A ground-state bootstrap for a spin-½ chain with XIX, XYY, YYX and Z terms

Each site n ∈ ℤ has a spin ½, with Pauli matrices Xₙ, Yₙ, Zₙ, and

H = Σₙ [XₙXₙ₊₂ − XₙYₙ₊₁Yₙ₊₂ − YₙYₙ₊₁Xₙ₊₂ − 0.25 Zₙ].

Without a trial state, bound ⟨XₙYₙ₊₁Yₙ₊₂⟩ and the energy per site, e, in every translation-invariant ground state.

Bounds are rounded outwards (lower ones down, upper ones up). Widths and percentages come from the printed bounds.

A ground state is stationary and no local operator A can lower its energy, so ⟨[H, A]⟩ = 0 and ⟨A†[H, A]⟩ ≥ 0. Here

[H, Xₙ] = 2i(−0.25Yₙ + Xₙ₋₂Yₙ₋₁Zₙ + Xₙ₋₁ZₙYₙ₊₁ + Yₙ₋₁ZₙXₙ₊₁ + ZₙYₙ₊₁Xₙ₊₂),
[H, Yₙ] = 2i(0.25Xₙ + Xₙ₋₂Zₙ + ZₙXₙ₊₂ − Yₙ₋₂Yₙ₋₁Zₙ − ZₙYₙ₊₁Yₙ₊₂),
[H, Zₙ] = 2i(−Xₙ₋₂Yₙ − YₙXₙ₊₂ − Xₙ₋₂Yₙ₋₁Xₙ + Yₙ₋₂Yₙ₋₁Yₙ − Xₙ₋₁XₙYₙ₊₁ − Yₙ₋₁XₙXₙ₊₁ − XₙYₙ₊₁Xₙ₊₂ + YₙYₙ₊₁Yₙ₊₂).

A semidefinite program over locally translation-invariant density matrices on four spins gives only ⟨XₙYₙ₊₁Yₙ₊₂⟩ ≥ −0.708. Each line adds one equation, or the real part of one inequality, rescaled and with its strings translated to the origin. It was picked for its gain and brevity, from up to 12 violated ones tried at that step. Its value at the previous optimum and the program's new bound follow.
- A = 3X₁Y₂ + iY₁Y₂: ⟨10Z₁ − 3Z₁Z₂ − 44X₁X₃ + 58X₁Y₂Y₃ + 12X₁Z₂X₃ + 22Y₁Y₂X₃ + 12Z₁X₂X₄ − 12Z₁X₂Y₃Y₄⟩ ≥ 3 (was −41.01), and now ⟨XₙYₙ₊₁Yₙ₊₂⟩ ≥ −0.617.
- A = Y₂ + 3iX₁Z₂: ⟨5Z₁ + 12X₁X₂ − 40X₁X₃ + 12X₁X₄ + 56X₁Y₂Y₃ + 20Y₁Y₂X₃ − 12X₁Y₃Y₄⟩ ≥ 0 (was −18.26), and now ⟨XₙYₙ₊₁Yₙ₊₂⟩ ≥ −0.524.
- A = Y₁Z₂: ⟨4X₁X₂ − X₁Z₂ + 4X₁X₃ − 4Y₁Y₃ + 4X₁Y₂Y₃ − 4Z₁Z₂X₃ + 4Y₁Y₂X₄ − 4X₁Z₃Z₄ + 4Y₁X₂Y₃X₄ − 4Y₁Y₂Y₃Y₄ + 4Y₁Y₂Z₃Z₄⟩ = 0 (was −1.73), and now ⟨XₙYₙ₊₁Yₙ₊₂⟩ ≥ −0.514.
- A = X₁X₂ + 3iX₁Y₂: ⟨10Z₁ − 3Z₁Z₂ − 36X₁X₃ + 58X₁Y₂Y₃ + 22Y₁Y₂X₃ − 12X₁Y₂Y₃Z₄⟩ ≥ 3 (was −1.99), and now ⟨XₙYₙ₊₁Yₙ₊₂⟩ ≥ −0.501.

Starting afresh from e ≤ 1.740:
- A = 2Z₂ + iX₁Y₂: ⟨Z₁ − 8X₁X₂ − 20X₁X₃ − 8X₁X₄ + 30X₁Y₂Y₃ − 8X₁Z₂Z₃ + 26Y₁Y₂X₃ − 8Z₁Z₂X₃ + 8X₁Y₃Y₄⟩ ≥ 0 (was −70.14), and now e ≤ 0.849.
- A = 2Y₁Z₂ − Z₁Y₂: ⟨5Z₁ + 32X₁X₂ − 80X₁X₃ + 32X₁X₄ + 48X₁Y₂Y₃ + 16X₁Z₂Z₃ + 72Y₁Y₂X₃ + 16Z₁Z₂X₃ − 16Y₁Y₂X₄ − 16X₁Y₃Y₄⟩ ≥ 0 (was −122.89), and now e ≤ 0.268.
- A = 3Y₁Y₂ − Z₁Z₂: ⟨9Z₁ − 24X₁X₂ − 80X₁X₃ − 24X₁X₄ + 40X₁Y₂Y₃ + 40Y₁Y₂X₃ + 12Y₁Y₂X₄ + 12X₁Y₃Y₄⟩ ≥ 0 (was −39.10), and now e ≤ 0.212.
The short conditions tried left ⟨XₙYₙ₊₁Yₙ₊₂⟩ ≤ 0.708 almost or wholly unchanged.

The state may be averaged over complex conjugation and over the Pauli strings that commute with H, which settles many equations. With the remaining ones that fit the window (for single strings A within it), and the inequalities of all A on k adjacent spins, the bounds are as follows. Widths are those of e, relative to the estimate |e| ≈ 1.30056 from the trial state below.

spins | k | equations | ⟨XₙYₙ₊₁Yₙ₊₂⟩ | e | width / |e| | time
3 | 1 | 1 | −0.914 to 1 | −2.245 to −0.115 | 164% | 0.06 s
4 | 2 | 5 | −0.410 to 0.708 | −1.748 to −0.149 | 123% | 0.1 s
5 | 3 | 22 | −0.035 to 0.569 | −1.3833 to −0.567 | 63% | 2 s
6 | 3 | 92 | −0.008 to 0.554 | −1.359 to −0.572 | 61% | 24 s

A matrix-product state of bond dimension 32 has ⟨XₙYₙ₊₁Yₙ₊₂⟩ = 0.3344 and proves e ≤ −1.30056. On five spins:

conditions | ⟨XₙYₙ₊₁Yₙ₊₂⟩
equations only | −0.576 to 0.576
equations, k = 1 | −0.459 to 0.576
equations, k = 2 | −0.329 to 0.576
equations, k = 3 | −0.035 to 0.569
e ≤ −1.30056 only | 0.182 to 0.551
equations, k = 3, e ≤ −1.30056 | 0.228 to 0.535

The interval from commutators, of width 0.604, is 1.6 times wider than the one from the trial energy, of width 0.369. On five spins positivity alone gives e ≥ −1.3843, and commutators raise that to −1.3833, closing about 1% of its gap to −1.30056. Without a trial state, the best bounds are −0.008 ≤ ⟨XₙYₙ₊₁Yₙ₊₂⟩ ≤ 0.554 and −1.359 ≤ e ≤ −0.572. They come from the first table's row for six spins. The programs' certificates are not printed.